Choosing moments to bound the energy of an acyclic C₁₄H₁₆ dianion in the Hubbard model

The neutral parent is C₁₄H₁₆, with the SMILES [CH2]C(=C)C=CC(C(=C)C=C)=C([CH2])C=C. Its 14 carbons, numbered in that order, have one π orbital each, and the 13 bonds are 1–2–3, 4–5–6–7–8, 9–10, 11–12, 13–14, 2–4, 6–11, 7–9 and 11–13. The Hamiltonian is H = −t Σ hᵢⱼ + U Σ nᵢ↑nᵢ↓, where hᵢⱼ = Σσ (c†ᵢσ cⱼσ + h.c.) hops along a bond. Here t = 1 and U = 4, so energies are in units of t.

E₀ is the lowest energy of this finite lattice model with 16 π electrons. Which of nine families of constraints raise a lower bound on it most cheaply?

Bounds are rounded outwards (lower ones down, upper ones up), and in the table of candidates, shares between 1.5% and 2% are rounded down. Unless stated otherwise, gaps and percentages come from the printed numbers.

The Hückel levels are ±2.244, ±1.822, ±1.618, ±1.093, ±0.671, ±0.618 and 0 (twice), so 16 free electrons close a shell below a gap of 0.618, at a total of −16.13. With the interaction, the best determinant found, which breaks spin symmetry with |n↑ − n↓| up to 0.88, gives E₀ ≤ 0.403, and a matrix-product state of bond dimension 200 gives E₀ ≤ −1.282. Their difference, 1.685, serves as the correlation energy.

A ground state makes the matrix ⟨A†B⟩ positive semidefinite for A, B in any list of operators, and has ⟨A†(Σnᵢ − 16)⟩ = 0, so the least ⟨H⟩ under these conditions is a lower bound. The first list has 1, cᵢσ, nᵢ, nᵢ↑nᵢ↓, cᵢ↑cᵢ↓, the spins Sᵢ and their adjoints. Averaging over spin rotations and the four permutations of the atoms that preserve H leaves 342 unknown moments, and the bound is −8.133. No state has the optimal moments found. They make atom 9 empty, single and double with probabilities p₀ = 0.000, p₁ = 1.000 and p₂ = 0.000, for which Cauchy–Schwarz limits √(⟨h₇₉⟩² + ⟨h₉,₁₀⟩²) to √(8p₁)(√p₀ + √p₂) = 0.00, yet they have √(0.812² + 1.822²) = 1.99.

At atom 2 the equations of motion are
  [c₂↑, H] = −c₁↑ − c₃↑ − c₄↑ + 4n₂↓c₂↑,
  [n₂↓c₂↑, H] = 4n₂↓c₂↑ − (n₂↓c₁↑ − S⁻₂c₁↓ + c†₁↓c₂↑c₂↓) − (n₂↓c₃↑ − S⁻₂c₃↓ + c†₃↓c₂↑c₂↓) − (n₂↓c₄↑ − S⁻₂c₄↓ + c†₄↓c₂↑c₂↓).
They suggest some of these nine candidates, each taken together with adjoints, spin-rotated images and i ↔ j:
- Hubbard operators: nᵢ↓cᵢ↑ on the 14 atoms
- bond hops: c†ᵢσ cⱼσ′ on the 13 bonds
- spin-dressed electrons: Sᶻᵢcⱼ↑ + S⁻ᵢcⱼ↓ on the 13 bonds
- charge-dressed electrons: nᵢcⱼ↑ on the 13 bonds
- exchange operators: Sᵢ·Sⱼ on the 13 bonds
- assisted hops: Σσ (nᵢ,−σ − ½)c†ᵢσ cⱼσ on the 13 bonds
- distant charge dressings: nᵢcₖ↑ on the 16 pairs i, k two bonds apart
- distant pairs: cᵢσ cₖσ′ on the 16 pairs i, k two bonds apart
- two-site density matrices: ρ ⪰ 0 on the 13 bonds

Each round tries every candidate left. The table gives the share of the remaining gap that it closes, and in brackets the moments that it adds. Of those that close at least 2% and a third of the round's largest share, the best per added moment is kept. A row ends when its family is kept. Nothing tried in round 6 reaches 2%, so we stop there. Figures for sets whose bounds aren't printed use unrounded values.

candidate | round 1 | round 2 | round 3 | round 4 | round 5 | round 6
Hubbard operators | 75% (136) | 64% (112)
bond hops | 70% (381) | 52% (365) | 10% (365) | 1.5% (337) | 2% (309) | 1.8% (273)
spin-dressed electrons | 0% (313) | 40% (289) | 44% (435)
charge-dressed electrons | 40% (313) | 14% (289) | 10% (435) | 9% (663)
exchange operators | 0% (185) | 0% (185) | 0% (185) | 0% (185) | 0% (167) | 0% (149)
assisted hops | 46% (646) | 19% (622) | 1% (612) | <0.1% (612) | 1% (548) | 1% (512)
distant charge dressings | 0% (400) | 0% (400) | 5% (533) | 1.7% (856) | 7% (1048)
distant pairs | 0% (222) | 1.6% (222) | 1.6% (204) | 1.5% (204) | 1% (204) | 1% (188)
two-site density matrices | 47% (24)

round | added | moments | largest block | seconds for the kept set | E₀ ≥ | gap/correlation energy
1 | two-site density matrices | 366 | 18 | 0.1 | −4.927 | 216%
2 | Hubbard operators | 478 | 18 | 0.1 | −2.597 | 78%
3 | spin-dressed electrons | 913 | 34 | 0.4 | −2.022 | 44%
4 | charge-dressed electrons | 1576 | 50 | 1.4 | −1.953 | 40%
5 | distant charge dressings | 2624 | 68 | 4.7 | −1.904 | 37%

The spin-dressed electrons work together with the two-site density matrices: they raise the bound by under 0.001 in round 1, but by 1.475 in round 2. Once the Hubbard operators are in, the gain from bond hops falls from 1.905 to 0.129. Leaving one family out of the final set multiplies its gap by 1.02 (two-site density matrices), 2.1 (Hubbard operators), 1.74 (spin-dressed electrons), 1.17 (charge-dressed electrons) and 1.08 (distant charge dressings).

Here are some uncertified moments of the optima found, beside the symmetry-averaged trial state's. Some spin correlations are left out.

moment | round 1 | round 2 | round 5 | trial state
⟨n₁⟩ | 1.319 | 1.094 | 1.153 | 1.056
⟨n₂⟩ | 1.157 | 1.189 | 1.186 | 1.094
⟨n₄⟩ | 1.144 | 1.183 | 1.161 | 1.190
⟨n₅⟩ | 1.091 | 1.182 | 1.156 | 1.161
⟨n₆⟩ | 1.121 | 1.223 | 1.207 | 1.200
⟨n₇⟩ | 1.094 | 1.198 | 1.172 | 1.200
⟨n₈⟩ | 1.198 | 1.103 | 1.137 | 1.171
⟨n₁↑n₁↓⟩ | 0.328 | 0.124 | 0.180 | 0.096
⟨n₂↑n₂↓⟩ | 0.209 | 0.273 | 0.268 | 0.197
⟨n₄↑n₄↓⟩ | 0.178 | 0.232 | 0.218 | 0.254
⟨n₅↑n₅↓⟩ | 0.149 | 0.233 | 0.220 | 0.236
⟨n₆↑n₆↓⟩ | 0.139 | 0.274 | 0.271 | 0.279
⟨n₇↑n₇↓⟩ | 0.135 | 0.274 | 0.252 | 0.280
⟨n₈↑n₈↓⟩ | 0.214 | 0.128 | 0.167 | 0.200
⟨h₁₂⟩ | 1.092 | 1.058 | 1.014 | 0.932
⟨h₂₄⟩ | 1.210 | 0.948 | 0.879 | 0.879
⟨h₄₅⟩ | 1.219 | 1.124 | 1.125 | 1.114
⟨h₅₆⟩ | 1.096 | 1.011 | 0.968 | 1.018
⟨h₆₇⟩ | 1.022 | 0.838 | 0.837 | 0.810
⟨h₇₈⟩ | 1.036 | 1.083 | 1.057 | 1.044
⟨h₇₉⟩ | 1.290 | 1.003 | 0.915 | 0.829
⟨S₁·S₂⟩ | – | – | −0.236 | −0.267
⟨S₂·S₄⟩ | – | – | −0.152 | −0.159
⟨S₄·S₅⟩ | – | – | −0.305 | −0.261
⟨S₅·S₆⟩ | – | – | −0.198 | −0.200
⟨S₆·S₇⟩ | – | – | −0.123 | −0.110
⟨S₇·S₈⟩ | – | – | −0.277 | −0.248

With the multipliers checked in interval arithmetic, the families kept give −1.904 ≤ E₀ ≤ −1.282. For other values of U, here is the bracket with the first list and Hubbard operators, and the share of it that one more family closes.

U | 1 | 2 | 8 | 16
E₀ ≤ | −11.717 | −7.850 | 8.921 | 26.323
E₀ ≥ | −11.939 | −8.599 | 6.500 | 23.533
bond hops | 9% | 16% | 9% | 5%
spin-dressed electrons | 63% | 62% | 57% | 60%
charge-dressed electrons | 38% | 30% | 32% | 44%
exchange operators | 0% | 0% | 0% | 0%
assisted hops | 4% | 12% | 35% | 60%
distant charge dressings | 22% | 13% | 9% | 10%
distant pairs | 0% | 0% | 0% | 0%
two-site density matrices | 13% | 21% | 40% | 62%